Lehmann's and Ritz's bounds from two functions for a particle on the 3-sphere

(a) A particle on the unit 3-sphere has H = −∇² + V with V = −(1/2) cos θ + (1/4) cos²θ − (1/4) cos³θ (ħ²/2m = 1), where θ is the angle from a pole. E₀ < E₁ < … are its levels among functions of θ alone. Enclose E₀ and E₁ with 2 × 2 matrices.
(b) As in (a), with V = −(1/2) cos θ + (1/2) cos²θ − (1/4) cos³θ.
(c) As in (a), with V = −(1/2) cos θ + cos²θ − (1/4) cos³θ.

Bounds, including those on roots, are rounded outwards (lower ones down, upper ones up). Percentage gaps come from the rounded numbers as printed.

(a) Here ∇²ψ = ψ″ + 2ψ′ cot θ, with weight sin²θ. With c = cos θ ∈ [−1, 1], V = −c³/4 + c²/4 − c/2.

Without V, level n is n(n + 2). Since
  V + 1/2 = −c³/4 + c²/4 − c/2 + 1/2 = (1 − c)(c²/4 + 1/2) ≥ 0
min–max gives E₂ ≥ 8 − 1/2 = 15/2.

Put K = H − 15/2, and take χ₁ = 1 and χ₂ = c. Then Kχ₁ = −c³/4 + c²/4 − c/2 − 15/2 and Kχ₂ = −c⁴/4 + c³/4 − c²/2 − 9c/2. Averaging over the normalized measure, ⟨cⁿ⁺²⟩/⟨cⁿ⟩ = (n + 1)/(n + 4) and odd moments vanish, so ⟨c²⟩ = 1/4, ⟨c⁴⟩ = 1/8, ⟨c⁶⟩ = 5/64 and ⟨c⁸⟩ = 7/128. Then
  A₁₁ = (χ₁, Kχ₁) = ⟨−c³/4 + c²/4 − c/2 − 15/2⟩ = 1/16 − 15/2 = −119/16
  A₁₂ = (χ₁, Kχ₂) = ⟨−c⁴/4 + c³/4 − c²/2 − 9c/2⟩ = −1/32 − 1/8 = −5/32
  A₂₂ = (χ₂, Kχ₂) = ⟨−c⁵/4 + c⁴/4 − c³/2 − 9c²/2⟩ = 1/32 − 9/8 = −35/32
  B₁₁ = (Kχ₁, Kχ₁) = ⟨c⁶/16 − c⁵/8 + 5c⁴/16 + 7c³/2 − 7c²/2 + 15c/2 + 225/4⟩ = 5/1024 + 5/128 − 7/8 + 225/4 = 56749/1024
  B₁₂ = (Kχ₁, Kχ₂) = ⟨c⁷/16 − c⁶/8 + 5c⁵/16 + 11c⁴/4 − 11c³/4 + 6c² + 135c/4⟩ = −5/512 + 11/32 + 3/2 = 939/512
  B₂₂ = (Kχ₂, Kχ₂) = ⟨c⁸/16 − c⁷/8 + 5c⁶/16 + 2c⁵ − 2c⁴ + 9c³/2 + 81c²/4⟩ = 7/2048 + 25/1024 − 1/4 + 81/16 = 9913/2048
and the overlaps are S = [[1, 0], [0, 1/4]]. A is negative definite, with determinant 8305/1024.

Write E = 15/2 − s. Ritz's det(A + sS) = 0 is 256s² − 3024s + 8305 = 0, with roots of at least 7.469062 and 4.343437. Lehmann's det(B + sA) = 0 is 17008640s² − 201413248s + 555499069 = 0, with roots of at most 7.46925 and 4.37257. The latter is Ritz's method for 1/K on the vectors Kχ, and gives lower bounds on E₀ and E₁, since K has no third negative level.

So 0.030750 ≤ E₀ ≤ 0.030938 and 3.127430 ≤ E₁ ≤ 3.156563, gaps of 0.0061% and 0.94% of the numerical spacing. The uncertified numerical values are 0.0308049 and 3.1320938.

(b) With c = cos θ ∈ [−1, 1], V = −c³/4 + c²/2 − c/2.

Without V, level n is n(n + 2). Since
  V + 1/4 = −c³/4 + c²/2 − c/2 + 1/4 = (1 − c)[(1/4)(c − 1/2)² + 3/16] ≥ 0
min–max gives E₂ ≥ 8 − 1/4 = 31/4.

Put K = H − 31/4, and take χ₁ = 1 and χ₂ = c. Then Kχ₁ = −c³/4 + c²/2 − c/2 − 31/4 and Kχ₂ = −c⁴/4 + c³/2 − c²/2 − 19c/4. Averaging over the normalized measure, ⟨cⁿ⁺²⟩/⟨cⁿ⟩ = (n + 1)/(n + 4) and odd moments vanish, so ⟨c²⟩ = 1/4, ⟨c⁴⟩ = 1/8, ⟨c⁶⟩ = 5/64 and ⟨c⁸⟩ = 7/128. Then
  A₁₁ = (χ₁, Kχ₁) = ⟨−c³/4 + c²/2 − c/2 − 31/4⟩ = 1/8 − 31/4 = −61/8
  A₁₂ = (χ₁, Kχ₂) = ⟨−c⁴/4 + c³/2 − c²/2 − 19c/4⟩ = −1/32 − 1/8 = −5/32
  A₂₂ = (χ₂, Kχ₂) = ⟨−c⁵/4 + c⁴/2 − c³/2 − 19c²/4⟩ = 1/16 − 19/16 = −9/8
  B₁₁ = (Kχ₁, Kχ₁) = ⟨c⁶/16 − c⁵/4 + c⁴/2 + 27c³/8 − 15c²/2 + 31c/4 + 961/16⟩ = 5/1024 + 1/16 − 15/8 + 961/16 = 59653/1024
  B₁₂ = (Kχ₁, Kχ₂) = ⟨c⁷/16 − c⁶/4 + c⁵/2 + 21c⁴/8 − 6c³ + 25c²/4 + 589c/16⟩ = −5/256 + 21/64 + 25/16 = 479/256
  B₂₂ = (Kχ₂, Kχ₂) = ⟨c⁸/16 − c⁷/4 + c⁶/2 + 15c⁵/8 − 9c⁴/2 + 19c³/4 + 361c²/16⟩ = 7/2048 + 5/128 − 9/16 + 361/64 = 10487/2048
and the overlaps are S = [[1, 0], [0, 1/4]]. A is negative definite, with determinant 8759/1024.

Write E = 31/4 − s. Ritz's det(A + sS) = 0 is 256s² − 3104s + 8759 = 0, with roots of at least 7.65594 and 4.46905. Lehmann's det(B + sA) = 0 is 17938432s² − 218096768s + 618238899 = 0, with roots of at most 7.65708 and 4.50101.

So 0.09292 ≤ E₀ ≤ 0.09406 and 3.24899 ≤ E₁ ≤ 3.28095, gaps of 0.036% and 1.0% of the numerical spacing. The uncertified numerical values are 0.093031 and 3.254907.

(c) With c = cos θ ∈ [−1, 1], V = −c³/4 + c² − c/2.

Without V, level n is n(n + 2). Since
  V + 1/8 = −c³/4 + c² − c/2 + 1/8 = (1/2)(c − 1/2)² + c²(1/2 − c/4) ≥ 0
min–max gives E₂ ≥ 8 − 1/8 = 63/8.

Put K = H − 63/8, and take χ₁ = 1 and χ₂ = c. Then Kχ₁ = −c³/4 + c² − c/2 − 63/8 and Kχ₂ = −c⁴/4 + c³ − c²/2 − 39c/8. Averaging over the normalized measure, ⟨cⁿ⁺²⟩/⟨cⁿ⟩ = (n + 1)/(n + 4) and odd moments vanish, so ⟨c²⟩ = 1/4, ⟨c⁴⟩ = 1/8, ⟨c⁶⟩ = 5/64 and ⟨c⁸⟩ = 7/128. Then
  A₁₁ = (χ₁, Kχ₁) = ⟨−c³/4 + c² − c/2 − 63/8⟩ = 1/4 − 63/8 = −61/8
  A₁₂ = (χ₁, Kχ₂) = ⟨−c⁴/4 + c³ − c²/2 − 39c/8⟩ = −1/32 − 1/8 = −5/32
  A₂₂ = (χ₂, Kχ₂) = ⟨−c⁵/4 + c⁴ − c³/2 − 39c²/8⟩ = 1/8 − 39/32 = −35/32
  B₁₁ = (Kχ₁, Kχ₁) = ⟨c⁶/16 − c⁵/2 + 5c⁴/4 + 47c³/16 − 31c²/2 + 63c/8 + 3969/64⟩ = 5/1024 + 5/32 − 31/8 + 3969/64 = 59701/1024
  B₁₂ = (Kχ₁, Kχ₂) = ⟨c⁷/16 − c⁶/2 + 5c⁵/4 + 35c⁴/16 − 25c³/2 + 51c²/8 + 2457c/64⟩ = −5/128 + 35/128 + 51/32 = 117/64
  B₂₂ = (Kχ₂, Kχ₂) = ⟨c⁸/16 − c⁷/2 + 5c⁶/4 + 23c⁵/16 − 19c⁴/2 + 39c³/8 + 1521c²/64⟩ = 7/2048 + 25/256 − 19/16 + 1521/256 = 9943/2048
and the overlaps are S = [[1, 0], [0, 1/4]]. A is negative definite, with determinant 8515/1024.

Write E = 63/8 − s. Ritz's det(A + sS) = 0 is 256s² − 3072s + 8515 = 0, with roots of at least 7.6547 and 4.3452. Lehmann's det(B + sA) = 0 is 17438720s² − 210167104s + 586598275 = 0, with roots of at most 7.661 and 4.3908.

So 0.2140 ≤ E₀ ≤ 0.2203 and 3.4842 ≤ E₁ ≤ 3.5298, gaps of 0.19% and 1.4% of the numerical spacing. The uncertified numerical values are 0.21455 and 3.49878.